Choosing operators to bound an ionization energy: 4 electrons in 4 orbitals of formic anhydride with its C4–O5 bond stretched to 2.40 Å

Formic anhydride (C₂H₂O₃, SMILES O=COC=O, with its heavy atoms numbered from the left), with its C4–O5 bond stretched from 1.18 to 2.40 Å. Bond lengths in Å: O3–C4 1.36. We keep 4 electrons in 4 atom-centred combinations of RHF/6-31G orbitals, and freeze the other 34. They are 1 = sp(O3→C4), 2 = sp(C4→O3), 3 = sp(C4), 4 = p(C4).

Let a_p and b_p remove an up and a down electron from orbital p, and E_pq = a_p†a_q + b_p†b_q. Then H = Σ h_pq E_pq + ½ Σ (pq|rs) (E_pq E_rs − δ_qr E_ps) is defined by these rounded integrals, with h_pq = h_qp and (pq|rs) = (qp|rs) = (rs|pq). Any others are set to zero. That can drop small repulsion integrals, apart from their mean field, which we add to h. With that and the rounding, this H is only a model of the active space. Energies are in millihartree.
h11 = −2342, h22 = −2051, h33 = −1961, h44 = −1837, h12 = −565, h13 = −65, h23 = −156
(11|11) = 1075, (11|22) = 540, (11|33) = 343, (11|44) = 442, (22|22) = 749, (22|33) = 538, (22|44) = 581, (33|33) = 639, (33|44) = 519, (44|44) = 580
(12|12) = 16, (13|13) = 5, (14|14) = 8, (23|23) = 53, (24|24) = 45, (34|34) = 70
(11|12) = 11, (11|13) = −44, (11|23) = 48, (22|12) = 29, (22|13) = 4, (22|23) = 40, (33|12) = −3, (33|13) = 19, (33|23) = −5, (44|12) = 3, (44|13) = 6, (44|23) = 14
(12|23) = 11, (13|23) = −8, (14|24) = −3, (24|34) = 26

Let E₁ be the lowest energy of this finite-basis H for 4 electrons with total spin 0 (sector 1), and E₂ that for 3 electrons with total spin 1/2 (sector 2), in the same orbitals. To bound E₂ − E₁ we need both energies from both sides. ⟨H⟩ is linear in the moments γ_pq = ⟨E_pq⟩ and Γ(pq|rs) = ⟨E_pq E_rs⟩ − δ_qr γ_ps, the spin-free one- and two-electron reduced density matrices (RDMs). As H is real, we can take the state to be real, with γ_pq = γ_qp and Γ(pq|rs) = Γ(rs|pq) = Γ(qp|sr). Minimizing ⟨H⟩ over all values of the moments that meet a chosen set of necessary conditions is a semidefinite program, and gives a lower bound (the variational 2-RDM method, or bootstrap).

Our operators are the excitations E_pq, the triplet excitations M_pq = √6 b_p†a_q, the singlet pairs S_pq = b_q a_p + b_p a_q, the triplet pairs T_pq = √6 a_q a_p, the hole pairs S† and T†, and c_p = √2 a_p and c†. The square roots only clear fractions. Averaging a state over all directions of its spin leaves γ and Γ unchanged, so we always do so, for trial states too. Then γ and Γ determine the averages of our operators' products. Normal ordering gives
⟨S_pq†S_rs⟩ = Γ(pr|qs) + Γ(ps|qr)
⟨T_pq†T_rs⟩ = Γ(pr|qs) − Γ(ps|qr)
For holes, add 2δ_pq w_rs + 2δ_rs w_pq − δ_ps w_rq − δ_rq w_ps to each Γ(pq|rs), where w = δ − γ.

The N-representability conditions that we impose are:
- Sum rules, two for the number of electrons and one for the total spin: in sector 1, Σ γ_pp = 4, Σ_r Γ(pq|rr) = 3γ_pq and Σ_r Γ(pr|rq) = 0, and in sector 2, Σ γ_pp = 3, Σ_r Γ(pq|rr) = 2γ_pq and Σ Γ(pq|qp) = 0.
- Box bounds: 0 ≤ γ_pp ≤ 2, 0 ≤ Γ(pp|qq) ≤ 4, and any other γ is within ±1 and Γ within ±2.
- ⟨A†A⟩ ≥ 0 for each single operator A above.
- The square O†O has ⟨O†O⟩ ≥ 0 for every real combination O of the operators in a chosen basis, so that their moment matrix ⟨A†B⟩ is positive semidefinite. It has a block for each type of operator, and the constant 1 counts as type E. Complete blocks give the P (S, T), Q (S†, T†) and G (E, M) conditions.

This H is small enough to diagonalize, so we do that first. To make a trial state for each sector, we take the main kets of its exact lowest state, and optimize and round their amplitudes. Each trial state, which we don't normalize, gives an upper bound. In its kets, pq creates the singlet pair a_p†b_q† + a_q†b_p†, pp creates a_p†b_p†, and a lone p creates a_p†.
ψ₁ = 100|11 33⟩ + 80|12 33⟩ + 46|22 33⟩ − 13|11 44⟩ − 11|12 44⟩ − 6|22 44⟩ − 4|11 22⟩ − 3|13 22⟩
Its energy is U₁ ≈ −6420.922, and its correlation energy, counted from the determinant of its most occupied natural orbitals, is 24. The orbitals hold 1.32, 0.69, 1.96 and 0.04 electrons, each rounded separately.

ψ₂ = 200|11 3⟩ + 187|12 3⟩ + 122|22 3⟩ − 57|33 1⟩ − 33|33 2⟩ − 11|11 2⟩ + 8|44 1⟩ + 5|22 1⟩ + 5|23 1⟩ + 5|44 2⟩ − 3|44 3⟩
Its energy is U₂ ≈ −5922.415, and its correlation energy, counted from the determinant of its most occupied natural orbitals, is 16.4. The orbitals hold 1.19, 0.78, 1.03 and 0.00 electrons. We also solve each sector with complete blocks beforehand, and use those bounds and the exact energies to decide when to stop.

Each sector's gap is its U minus its lower bound, a gain is a rise of that bound, and the window on E₂ − E₁ is the sum of the two gaps. We use one basis for both sectors. We start with these operators in the basis:
Complete blocks: E, M
The bounds are then −6431.07 and −5934.19.

At each step we look for single operators or groups of up to three that would rule out either sector's minimizer, and shortlist them by cheap estimates that use the trial states. We try each candidate by solving both sectors again, and keep the one that narrows the window most per operator. Those that we show or work through are picked afterwards: the winner, the best for each sector alone, and a sample that favours the better ones. We give each with the lowest eigenvalue that its block would have at each sector's minimizer. It can gain only where that is negative. Choices are made before rounding, and ties or very near ties are broken arbitrarily. Gains, losses and computed bounds follow from the rounded gaps, so a very small gain or loss shows as zero. Moments, matrix entries, weights and other diagnostics are each rounded from unrounded values, so they can disagree in the last digits, or show as zero when small. Numbers are computed in floating point unless they are called proved. Proved bounds are rounded outwards, and their differences come from the printed numbers. By the minimizer we mean the optimal moments, taken near their analytic centre if they aren't unique.

Step 1. The gaps are 10.15 and 11.77. We try 19 candidates, and show 9.
The minimizer in sector 2 has Γ(34|34) = −0.13 (−0.01 in ψ₂; coefficient 70 in ⟨H⟩, counting every term with this moment), Γ(22|22) = 0.21, Γ(23|23) = −0.09, Γ(24|24) = −0.06, Γ(33|33) = 0.07 and Γ(44|44) = 0. For O = S44 + 0.8 S33 + 0.4 S22,
⟨O†O⟩ = 2Γ(44|44) + 1.28Γ(33|33) + 0.32Γ(22|22) + 3.2Γ(34|34) + 1.6Γ(24|24) + 1.28Γ(23|23) = 0.00 + 0.09 + 0.07 − 0.42 − 0.10 − 0.12 = −0.48, against 0.12 in ψ₂.
add | eigenvalue in sector 1 | in sector 2 | gain in sector 1 | in sector 2
S12, S44 | 0.040 | −0.019 | 0.00 | 0.39
S22, S33, S44 | −0.084 | −0.28 | 2.64 | 5.93
S22, S44 | 0.0058 | −0.035 | 0.00 | 1.06
S33, S44 | 0.0001 | −0.21 | 0.00 | 4.99
S11†, S12† | −0.00039 | 0.011 | 0.03 | 0.00
S11†, S12†, S33† | −0.021 | −0.032 | 1.70 | 0.17
S11†, S33†, S44† | −0.082 | 0.0010 | 5.37 | 0.00
T14, T24, T34 | −0.00075 | 0.0048 | 0.04 | 0.00
T12†, T23† | −0.00048 | 0.015 | 0.03 | 0.00
We keep S22, S33 and S44.

The dual solution is a certificate: it writes ⟨H⟩ as the bound plus nonnegative terms, such as weighted squares. A term's slack is its value in ψ, so the slacks add up to the gap and show where the bound, or ψ, falls short. In a tight certificate, an operator's square can therefore have a large weight only if the operator nearly annihilates ψ. A certificate's split into squares isn't unique, so squares that we quote in different places can come from different splits.

Step 2. The gaps are 7.51 and 5.84. We try 12 candidates, and show 8.
Sector 1. The off-diagonal moments that lower the minimizer's energy most, relative to ψ₁, are Γ(23|23) = −0.12 (−0.03 in ψ₁; coefficient 53 in ⟨H⟩), Γ(24|34) = −0.028 (−0.003 in ψ₁; coefficient 52 in ⟨H⟩), Γ(22|23) = 0.003 (0.019 in ψ₁; coefficient 80 in ⟨H⟩) and Γ(13|23) = 0.09 (0.03 in ψ₁; coefficient −16 in ⟨H⟩).
The minimizer in sector 2 has Γ(24|34) = −0.062 (−0.02 in ψ₂; coefficient 52 in ⟨H⟩), Γ(22|33) = 0.78, Γ(23|32) = −0.41, Γ(23|33) = 0.104, Γ(33|33) = 0.07, Γ(34|34) = −0.005 and Γ(44|44) = 0.003. For O = S44 + 0.6 S23 − 0.5 S33,
⟨O†O⟩ = 2Γ(44|44) + 0.36[Γ(22|33) + Γ(23|32)] + 0.5Γ(33|33) + 2.4Γ(24|34) − 2Γ(34|34) − 1.2Γ(23|33) = 0.006 + 0.133 + 0.035 − 0.149 + 0.010 − 0.125 = −0.090, against 0.017 in ψ₂.
add | eigenvalue 1 | eigenvalue 2 | gain 1 | gain 2
S12 | −0.051 | −0.12 | 3.53 | 2.84
S13 | −0.0033 | −0.091 | 0.17 | 2.71
S23 | −0.0037 | −0.081 | 0.21 | 2.72
S11†, S33†, S44† | −0.043 | −0.020 | 2.73 | 0.15
S12†, S22†, S33† | −0.011 | −0.062 | 0.78 | 0.44
S22†, S33†, S44† | −0.030 | −0.0091 | 1.73 | 0.07
T14, T24, T34 | −0.00065 | −0.0038 | 0.03 | 0.09
T12†, T13†, T23† | −0.00065 | 0.0080 | 0.03 | 0.00
We keep S12, which takes a singlet pair from sp(O3→C4) and sp(C4→O3). The operator S12 − 1.4 S22 takes an electron from the antibonding combination of sp(O3→C4) and sp(C4→O3), φ1 − 1.4φ2 (where φ_p is orbital p), which holds only 0.013 electrons. So its square averages to only 0.052 in ψ₁, against 1.0 for S12 alone. The new certificate in sector 1 has S12 in the square of S22 − 0.55 S12 + 0.21 S44 + 0.09 S33, with weight 119.

Step 3. The gaps are 3.98 and 3.00. We try 11 candidates, and show 6.
Sector 2. Terms with most slack, taking at most one from each block: the square of M11 − 0.91 M12 − 0.52 M13 − 0.4 M23 + … with weight 52 has 0.8; the square of E11 − 0.69 E13 − 0.57 E23 − 1.4 + … with weight 66 has 0.5; the square of S22 + 0.91 S44 − 0.59 S12 + 0.32 S33 with weight 43 has 0.29.
The minimizer in sector 2 has Γ(13|44) = −0.005 (0.000 in ψ₂; coefficient 12 in ⟨H⟩) and Γ(14|43) = 0.0024 (0.0002 in ψ₂; coefficient 0 in ⟨H⟩). For A = T34 and B = T14,
⟨A†A⟩ = Γ(33|44) − Γ(34|43) = 0
⟨A†B⟩ = Γ(13|44) − Γ(14|43) = −0.0071, ⟨B†B⟩ = Γ(11|44) − Γ(14|41) = 0.005
So O = A + 0.7B has ⟨O†O⟩ = −0.0075, against 0.00016 in ψ₂.
add | eigenvalue 1 | eigenvalue 2 | gain 1 | gain 2
S11 | −0.0073 | −0.0058 | 0.77 | 0.11
S23 | −0.0034 | −0.029 | 0.45 | 0.69
S11†, S12† | −0.0065 | 0.0055 | 0.72 | 0.00
S11†, S12†, S33† | −0.012 | −0.069 | 0.78 | 0.37
S12†, S22†, S33† | −0.0060 | −0.052 | 0.31 | 0.38
T14, T34 | −0.00037 | −0.0051 | 0.01 | 0.17
We keep S23, which takes a singlet pair from sp(C4→O3) and sp(C4). To see why S33 and S23 go together, note that S33|33 1⟩ = −2 S23|12 3⟩. These kets have amplitudes −57 and 187 in ψ₂, so they cancel in S33 − 0.61 S23. Its square averages to 0.0040 in ψ₂, against 0.14 for S33 alone. The new certificate in sector 2 has S23 in the square of S44 − 0.44 S22 + 0.33 S23 − 0.31 S33 + …, with weight 35, and its cross terms with S23 supply 46 of the coefficient 52 of Γ(24|34) in ⟨H⟩.

Step 4. The gaps are 3.53 and 2.312. We try 9 candidates, and show 8.
Sector 2. Slack in each block or other part of the certificate, leaving out any that rounds to zero: single operators 0.01, E 0.65, M 1.06, S 0.59.
The minimizer in sector 2 has Γ(13|23) = −0.036 (−0.004 in ψ₂; coefficient −16 in ⟨H⟩) and Γ(13|33) = 0.1416 (0.1390 in ψ₂; coefficient 38 in ⟨H⟩). For A = S33, B = S13 and C = S12,
⟨A†A⟩ = 2Γ(33|33) = 0.131
⟨A†B⟩ = 2Γ(13|33) = 0.283, ⟨B†B⟩ = Γ(11|33) + Γ(13|31) = 0.647
⟨A†C⟩ = 2Γ(13|23) = −0.073, ⟨B†C⟩ = Γ(11|23) + Γ(12|31) = 0.17, ⟨C†C⟩ = Γ(11|22) + Γ(12|21) = 1.07
So O = A − 0.5B + 0.1C has ⟨O†O⟩ = −0.011, against 0.0087 in ψ₂.
add | eigenvalue 1 | eigenvalue 2 | gain 1 | gain 2
S11 | −0.0083 | −0.010 | 0.59 | 0.077
S13 | −0.0026 | −0.015 | 0.11 | 0.234
S11†, S12† | −0.0073 | 0.0065 | 0.78 | 0.000
S11†, S12†, S33† | −0.012 | −0.088 | 0.85 | 0.566
S11†, S22† | −0.0028 | 0.060 | 0.30 | 0.000
S11†, S33†, S44† | −0.020 | −0.0039 | 0.53 | 0.011
S12†, S22†, S33† | −0.0062 | −0.071 | 0.36 | 0.538
T24, T34 | −0.00087 | −0.0076 | 0.05 | 0.364
We keep S11, which takes a singlet pair from sp(O3→C4). The operator S11 − 1.4 S12 takes an electron from the antibonding combination of sp(O3→C4) and sp(C4→O3), φ1 − 1.4φ2, which holds only 0.013 electrons. So its square averages to only 0.030 in ψ₁, against 1.6 for S11 alone. The new certificate in sector 1 has S11 in the square of S12 − 0.83 S22 − 0.44 S11 − 0.1 S44 + …, with weight 141.

Step 5. The gaps are 2.938 and 2.235. We try 9 candidates, and show 7.
Sector 1. Slack by part: E 1.05, M 1.20, S 0.69.
The minimizer in sector 1 has Γ(11|11) = 0.788 (0.802 in ψ₁). For A = S11† and B = S12†,
⟨A†A⟩ = 4 − 4γ11 + 2Γ(11|11) = 0.3252
⟨A†B⟩ = −2γ12 + 2Γ(11|12) = −0.5893, ⟨B†B⟩ = 2 − γ11 − γ22 + Γ(11|22) + Γ(12|21) = 1.043
So O = A + 0.6B has ⟨O†O⟩ = −0.0065, against 0.00069 in ψ₁.
add | eigenvalue 1 | eigenvalue 2 | gain 1 | gain 2
S13 | −0.0012 | −0.016 | 0.066 | 0.245
S11†, S12† | −0.0061 | 0.0060 | 0.572 | 0.000
S11†, S12†, S33† | −0.0081 | −0.080 | 0.596 | 0.573
S11†, S12†, S44† | −0.0091 | 0.0042 | 0.940 | 0.000
S11†, S22† | −0.0023 | 0.059 | 0.217 | 0.000
S12†, S22†, S33† | −0.0051 | −0.066 | 0.272 | 0.550
T24, T34 | −0.0015 | −0.0072 | 0.080 | 0.480
We keep S11†, S12† and S33†. The operator S12† + 1.4 S11† puts an electron into the bonding combination of sp(C4→O3) and sp(O3→C4), φ2 + 1.4φ1, which already holds 1.99 electrons. So its square averages to only 0.039 in ψ₁, against 1.0 for S12† alone. The new certificate in sector 1 has S12† in the square of S11† + 0.56 S12† + 0.03 S33†, with weight 130, and its cross terms with S12† supply −292 of the coefficient −1130 of γ12 in ⟨H⟩.

Step 6. The gaps are 2.342 and 1.662. We try 10 candidates, and show 7.
The minimizer in sector 2 has Γ(24|34) = −0.030 (−0.017 in ψ₂; coefficient 52 in ⟨H⟩). For A = S23, B = S44 and C = S13,
⟨A†A⟩ = Γ(22|33) + Γ(23|32) = 0.355
⟨A†B⟩ = 2Γ(24|34) = −0.060, ⟨B†B⟩ = 2Γ(44|44) = 0.012
⟨A†C⟩ = Γ(12|33) + Γ(13|32) = 0.476, ⟨B†C⟩ = 2Γ(14|34) = −0.064, ⟨C†C⟩ = Γ(11|33) + Γ(13|31) = 0.641
So O = A + B − 0.6C has ⟨O†O⟩ = −0.017, against 0.014 in ψ₂.
add | eigenvalue 1 | eigenvalue 2 | gain 1 | gain 2
S13 | −0.0015 | −0.016 | 0.091 | 0.242
S13† | −0.00020 | −0.0091 | 0.019 | 0.142
S22†, S44† | −0.027 | −0.015 | 0.966 | 0.281
S44† | −0.018 | −0.0024 | 0.594 | 0.031
T14, T34 | −0.00093 | −0.0037 | 0.059 | 0.059
T24, T34 | −0.0014 | −0.0090 | 0.098 | 0.442
T12†, T23† | −0.00093 | 0.0082 | 0.059 | 0.000
We keep S44†, which puts a singlet pair into p(C4). The new certificate in sector 1 has S44† in the square of S11† + 0.56 S12† + 0.13 S33† + 0.03 S44†, with weight 113.

Step 7. The gaps are 1.748 and 1.631. We try 9 candidates, and show 8.
Sector 1. Off the diagonal, the energy is lowered most by Γ(11|23) = 0.005 (0.019 in ψ₁; coefficient 96 in ⟨H⟩), γ13 = −0.001 (−0.010 in ψ₁; coefficient −130 in ⟨H⟩) and Γ(22|23) = 0.011 (0.019 in ψ₁; coefficient 80 in ⟨H⟩).
The minimizer in sector 2 has Γ(24|34) = −0.030 (−0.017 in ψ₂; coefficient 52 in ⟨H⟩). For A = S23, B = S44 and C = S13,
⟨A†A⟩ = Γ(22|33) + Γ(23|32) = 0.355
⟨A†B⟩ = 2Γ(24|34) = −0.060, ⟨B†B⟩ = 2Γ(44|44) = 0.012
⟨A†C⟩ = Γ(12|33) + Γ(13|32) = 0.476, ⟨B†C⟩ = 2Γ(14|34) = −0.065, ⟨C†C⟩ = Γ(11|33) + Γ(13|31) = 0.640
So O = A + B − 0.6C has ⟨O†O⟩ = −0.016, against 0.014 in ψ₂.
add | eigenvalue 1 | eigenvalue 2 | gain 1 | gain 2
S13 | −0.00048 | −0.016 | 0.062 | 0.230
S13† | −0.0030 | −0.010 | 0.125 | 0.305
S22† | −0.013 | −0.012 | 0.372 | 0.250
S23† | −0.00042 | −0.0085 | 0.010 | 0.230
T14, T24, T34 | −0.0010 | −0.0092 | 0.075 | 0.445
T14, T34 | −0.00068 | −0.0033 | 0.045 | 0.053
T24, T34 | −0.00092 | −0.0088 | 0.074 | 0.431
T12†, T13†, T23† | −0.0010 | 0.0023 | 0.075 | 0.000
We keep S22†, which puts a singlet pair into sp(C4→O3). The operator S22† + 1.4 S12† puts an electron into the bonding combination of sp(C4→O3) and sp(O3→C4), φ2 + 1.4φ1, which already holds 1.99 electrons. So its square averages to only 0.024 in ψ₁, against 1.6 for S22† alone. The new certificate in sector 1 has S22† in the square of S12† + S22† + 0.39 S33† + 0.06 S44† + …, with weight 42, and its cross terms with S22† supply 10 of the coefficient 45 of Γ(24|24) in ⟨H⟩.

Step 8. The gaps are 1.376 and 1.381. We try 10 candidates, and show 5.
Sector 2. Slack by part: E 0.39, M 0.54, S 0.36, S† 0.09.
Sector 2. Terms with most slack: the square of S44 + 0.13 S33 + 0.09 S23 + 0.08 S22 + … with weight 127 has 0.33; the square of M11 + 0.49 M21 + 0.36 M22 − 0.17 M12 + … with weight 88 has 0.32.
Sector 2. Off the diagonal, the energy is lowered most by Γ(23|32) = −0.428 (−0.414 in ψ₂; coefficient 53 in ⟨H⟩), Γ(24|34) = −0.030 (−0.017 in ψ₂; coefficient 52 in ⟨H⟩), Γ(34|34) = −0.017 (−0.010 in ψ₂; coefficient 70 in ⟨H⟩) and γ13 = 0.164 (0.160 in ψ₂; coefficient −130 in ⟨H⟩).
The minimizer in sector 2 has Γ(13|44) = −0.0016 (−0.0004 in ψ₂; coefficient 12 in ⟨H⟩) and Γ(14|43) = 0.0008 (0.0002 in ψ₂; coefficient 0 in ⟨H⟩). For A = T34 and B = T14,
⟨A†A⟩ = Γ(33|44) − Γ(34|43) = 0
⟨A†B⟩ = Γ(13|44) − Γ(14|43) = −0.0023, ⟨B†B⟩ = Γ(11|44) − Γ(14|41) = 0.006
So O = A + 0.3B has ⟨O†O⟩ = −0.00084, against 0.000008 in ψ₂.
add | eigenvalue 1 | eigenvalue 2 | gain 1 | gain 2
S13 | −0.00069 | −0.012 | 0.013 | 0.190
S13†, S23† | −0.0031 | −0.0019 | 0.313 | 0.147
T14, T34 | −0.00037 | −0.00082 | 0.019 | 0.007
T24, T34 | −0.00050 | −0.0078 | 0.032 | 0.351
T12†, T13†, T23† | −0.00054 | 0.0025 | 0.033 | 0.000
We keep S13† and S23†. The operator S23† + 1.4 S13† puts an electron into the bonding combination of sp(C4→O3) and sp(O3→C4), φ2 + 1.4φ1, which already holds 1.99 electrons. So its square averages to only 0.0038 in ψ₁, against 0.023 for S23† alone. The new certificate in sector 1 has S23† in the square of S33† + 0.52 S22† − 0.41 S11† + 0.39 S13† + 0.31 S23† + …, with weight 77, and its cross terms with S23† supply −148 of the coefficient −312 of γ23 in ⟨H⟩.

With 13 operators added, the gaps are 1.063 and 1.234. We stop here, because little is left to gain in this way. Complete blocks would leave 1.021 and 0.762. This is what each of the earlier choices is now worth:
operators | loss in sector 1 if removed | in sector 2
S22, S33, S44 | 1.96 | 8.06
S12 | 1.438 | 0.474
S23 | 0.241 | 0.834
S11 | 0.395 | 0.110
S11†, S12†, S33† | 1.875 | 1.001
S44† | 0.933 | 0.252
S22† | 0.467 | 0.092

The sum-of-squares certificate for the conditions that we chose, rounded to rational numbers and verified in exact arithmetic, proves E₁ ≥ −6421.986. These are some of its main squares:
weight | operator | slack
186 | S12 − 0.7 S22 − 0.49 S11 − 0.04 S44 + … | 0.11
150 | E22 + 0.64 E12 − 0.32 E21 − 1.04 + … | 0.28
138 | M22 + 0.61 M11 − 0.31 M21 − 0.08 M13 + … | 0.03
82 | S12† + 0.81 S22† + 0.13 S23† + 0.03 S13† + … | 0.08
Note that S12|12 33⟩ = S11|11 33⟩. These kets have amplitudes 80 and 100 in ψ₁, so they cancel in S12 − 0.8 S11. Its square averages to 0.004 in ψ₁, against 1.0 for S12 alone.

The sum-of-squares certificate for the conditions that we chose, rounded to rational numbers and verified in exact arithmetic, proves E₂ ≥ −5923.650. These are some of its main squares:
weight | operator | slack
331 | E11 + 0.35 E22 + 0.32 E32 − 1.17 + … | 0.13
158 | M12 − 0.38 M11 + 0.37 M22 + 0.12 M13 + … | 0.12
88 | S12† + 0.72 S11† + 0.48 S22† + 0.3 S23† + … | 0.07
67 | M21 + 0.74 M11 − 0.34 M22 + 0.26 M31 + … | 0.23

With the trial states, we have proved −6421.986 ≤ E₁ ≤ −6420.922 and −5923.650 ≤ E₂ ≤ −5922.415, and so 497.272 ≤ E₂ − E₁ ≤ 499.571. In particular, sector 1 is the lower. This holds for this rounded H, and is not a bound for the real molecule. Our earlier diagonalization gave E₂ − E₁ ≈ 498.686.